Bosons with frustrated hopping on the square lattice with diagonals at filling 1/4

Each site of the infinite square lattice with diagonals (both diagonals of every square are bonds) holds any number of bosons, n = b†b. A site has 4 side bonds and 4 diagonal bonds.
H = Σ_side K_ij + 2 Σ_diagonal K_ij + Σ u_i, with K_ij = b_i†b_j + h.c. and u = 6n(n − 1).
Bound e, the lowest energy per site at mean density ⟨n⟩ = 1/4.

Bounds and percentage ranges are rounded outwards (lower ends down, upper ends up). Gaps and other percentages come from the printed numbers.

Anderson's bound writes H as a sum of overlapping cluster Hamiltonians h, each at least its lowest level. A chemical potential handles the density: replacing u by v = u + 12n shifts e by 3. Each h conserves N = Σ n, so small N can be diagonalized (levels at or near the minimum are rounded down, to certified floors). For the tail of large N, h is bounded by a sum of one-site floors, since ±K_ij ≤ n_i + n_j.
A side bond has h = K₁₂ + (1/12)(v₁ + v₂). On |0, 2⟩, |1, 1⟩, |2, 0⟩ it is [3, √2, 0; √2, 2, √2; 0, √2, 3]. For N = 0…2 the lowest levels are 0, −0.0001, 0.438. For whole n the floor is 0.5n² − 0.5n ≥ 0 on each end, so h ≥ 0 for all N.
A diagonal bond has 2 times the h of a side bond.
So e ≥ −3 + 2 × (−0.0001) + 2 × (−0.0002) ≥ −3.001.

Trial states bound e from above. The best Gutzwiller product of one-site states that was found has probabilities P(0), P(1), … ≈ 0.761, 0.228, 0.011, <0.001, … with |⟨b⟩| = 0.49; its phases are optimized over a 2-site cell. From its unrounded amplitudes, on-site energy 0.133 and hopping −1.91 give e ≤ −1.777. Products of clusters of 2 sites, holding 1/4 of the diagonal bonds, give −1.782. Those of 3 sites, holding 1/3 of the diagonal bonds, give −1.784. Those of 4 and 2 sites, holding 5/12 of the diagonal bonds, give −1.786.

In the table, a cluster's bonds first have equal weights within a class, each with its share of its ends. Then each u, n and bond gets its own weight. The chemical potential is optimized for every entry. Sectors up to the listed N are certified one by one. A 4-clique is four mutually bonded sites, and also counts as two triangles on one bond. Gaps from the reweighted bounds to −1.786 are relative to T = 1.91, the size of the hopping energy in the cluster product.
clusters | sites | N ≤ | states in the largest sector | e ≥ (equal) | e ≥ (reweighted) | gap | seconds
bonds | 2, 2 | 24 | 25 | −3.001 | −3.001 | 64% | 0.6
pairs of adjacent bonds of one class | 3, 3 | 4 | 15 | −3.001 | −3.001 | 64% | 0.1
triangles | 3 | 4 | 15 | −2.401 | −2.063 | 15% | 0.07
4-cliques | 4 | 6 | 84 | −2.001 | −2.001 | 11% | 0.1
two triangles on one bond | 4, 4, 4 | 6 | 84 | −2.338 | −2.001 | 11% | 1

At the optimum the 4-site cluster has N = 0, 1 and 2 with weights 0.41, 0.18 and 0.41, and P(n) ≈ 0.750, 0.250, <0.001, …, against 0.760, 0.230, 0.010, <0.001, … in the cluster product. Thus −2.001 ≤ e ≤ −1.786, and the Gutzwiller bound is too high by 0.47% to 12% of T.

With the hopping scaled by s, using reweighted 4-cliques:
s | e ≥ | Gutzwiller e ≤ | its largest |⟨b⟩|
1/4 | −0.501 | −0.402 | 0.46
1/2 | −1.001 | −0.842 | 0.48
3/4 | −1.501 | −1.303 | 0.48
5/4 | −2.501 | −2.257 | 0.49
3/2 | −3.001 | −2.742 | 0.49
2 | −4.001 | −3.721 | 0.50
As e is concave in s, the true hopping energy at s = 1 is at least (−4.001 + 1.786)/1 = −2.215 and at most (−1.786 + 0.501)/0.75 < −1.713.